Delsarte–Yudin bounds for 104 axes on ℝP¹² with the softened repulsion 1/(r² + 0.3)³

N = 104 undirected axes in ℝ¹³ act as classical particles. Two at an angle θ have the distance r = sin θ. The energy E sums 1/(r² + 0.3)³ over all 5356 pairs, and E₀ is its minimum.

Bounds are rounded outwards (lower ones down, upper ones up). Gaps come from the printed bounds, and shares of the gap are rounded so that they add up.

With t = cos²θ, a pair has f(t) = 1/(1.3 − t)³. The zonal polynomials of ℝP¹² are P₁ = (13t − 1)/12, P₂ = (85t² − 30t + 1)/56, P₃ = (2261t³ − 1615t² + 255t − 5)/896, P₄ = (10925t⁴ − 12236t³ + 3990t² − 380t + 5)/2304, … By the addition theorem, each structure factor S_k = 1 + (1/52) Σ_pairs P_k(t) is a sum of squares. For h = Σ c_k P_k,
E = 5408 c₀ − 52 h(1) + Σ_pairs (f − h) + 52 Σ_(k≥1) c_k S_k,
so E₀ ≥ 5408 c₀ − 52 h(1) if h ≤ f and c₁, c₂, … ≥ 0.

Where should h touch f? The uniform moments are ⟨t^j⟩ = 1/13, 1/65, 1/221, … If S₁ to S_m vanished, a particle's 103 partners would have Σ t^j = 104⟨t^j⟩ − 1 = 7, 3/5, −9/17, … up to j = m. Rule m, the Gauss or Radau quadrature for these sums, puts w partners at each root t of a polynomial. As f's derivatives are nonnegative, its Hermite interpolant there is an h ≤ f. Each has c_k ≥ 0, and proves E₀ ≥ 52 Σ w f. The last column is the rule's own 1 + Σ w P_(m+1)(t), which no real configuration can make negative. All entries are calculated from the unrounded t and w.
m | polynomial | t (w) | f(t) | lower bound | S_(m+1)
1 | 103t − 7 | 0.068 (103) | 0.5347 | 2863.9 | −0.19
2 | t(35t − 3) | 0 (21.33), 3/35 (81.67) | 0.4552, 0.5585 | 2876.77 | 1.5
At m = 3, 85t² + 390t − 27 has a root outside (0, 1). Rule 2 has S₄ = 0.86, S₅ = 1.0, S₆ = 1.0, S₇ = 0.97, S₈ = 1.0, and nothing negative up to k = 14, so by duality those degrees add nothing.

For an explicit h of degree 2, round the nodes to 0, 0.1, 0.1 (doubled where h is tangent). Calculated unrounded and shown to 6 decimals, f's divided differences are
order 0: 0.455166, 0.578704, 0.578704
order 1: 1.235376, 1.446759
order 2: 2.113836
h = 0.455166 + 1.235376t + 2.113836t(t − 0.1)
= 0.455166 + 1.023992t + 2.113836t²
= 0.566455 + 1.633894 P₁ + 1.392645 P₂.
Here f − h = t(t − 0.1)² f⁽³⁾(ξ)/6 ≥ 0, h(1) = 3.592994 and E₀ ≥ 2876.5.

The best of 492 numerical descents has, numerically, 36 kinds of site, with t from 0 to 0.276. Its verified energy gives 2876.77 ≤ E₀ ≤ 2880.03. Random positions average 3095.6, so the correlation energy (the amount that the upper bound saves) is 215.6. Relative to the correlation energy, the gap is 7.5% at degree 1 and 1.5% at 2.

Of the remaining gap of 3.26, Σ (f − h) supplies 24.5% (all shares are uncertified, and from unrounded values). Here the trial's pairs are assigned to the relaxed optimum's nearest shell in t:
r | partners, relaxed | partners, trial | share of gap
0.956 | 81.7 | 80.71 | 22.1%
1.000 | 21.3 | 22.29 | 2.4%
The S_k supply 75.5%. Forbidding P_k at degree 2 adds the last column to the relative gap. A 0 means zero within the solvers' tolerance.
k | c_k | relaxed S_k | trial S_k | share of gap | loss
1 | 1.61 | 0 | 0.00081 | 2.1% | 204%
2 | 1.34 | 0 | 0.034 | 73.4% | 5.9%

No slack term can exceed the gap, so a ground state has every r ≥ 0.51 (by interval bounds on the last f − h; the trial's least is 0.851) and S₁ ≤ 3.26/(52c₁) ≤ 0.039.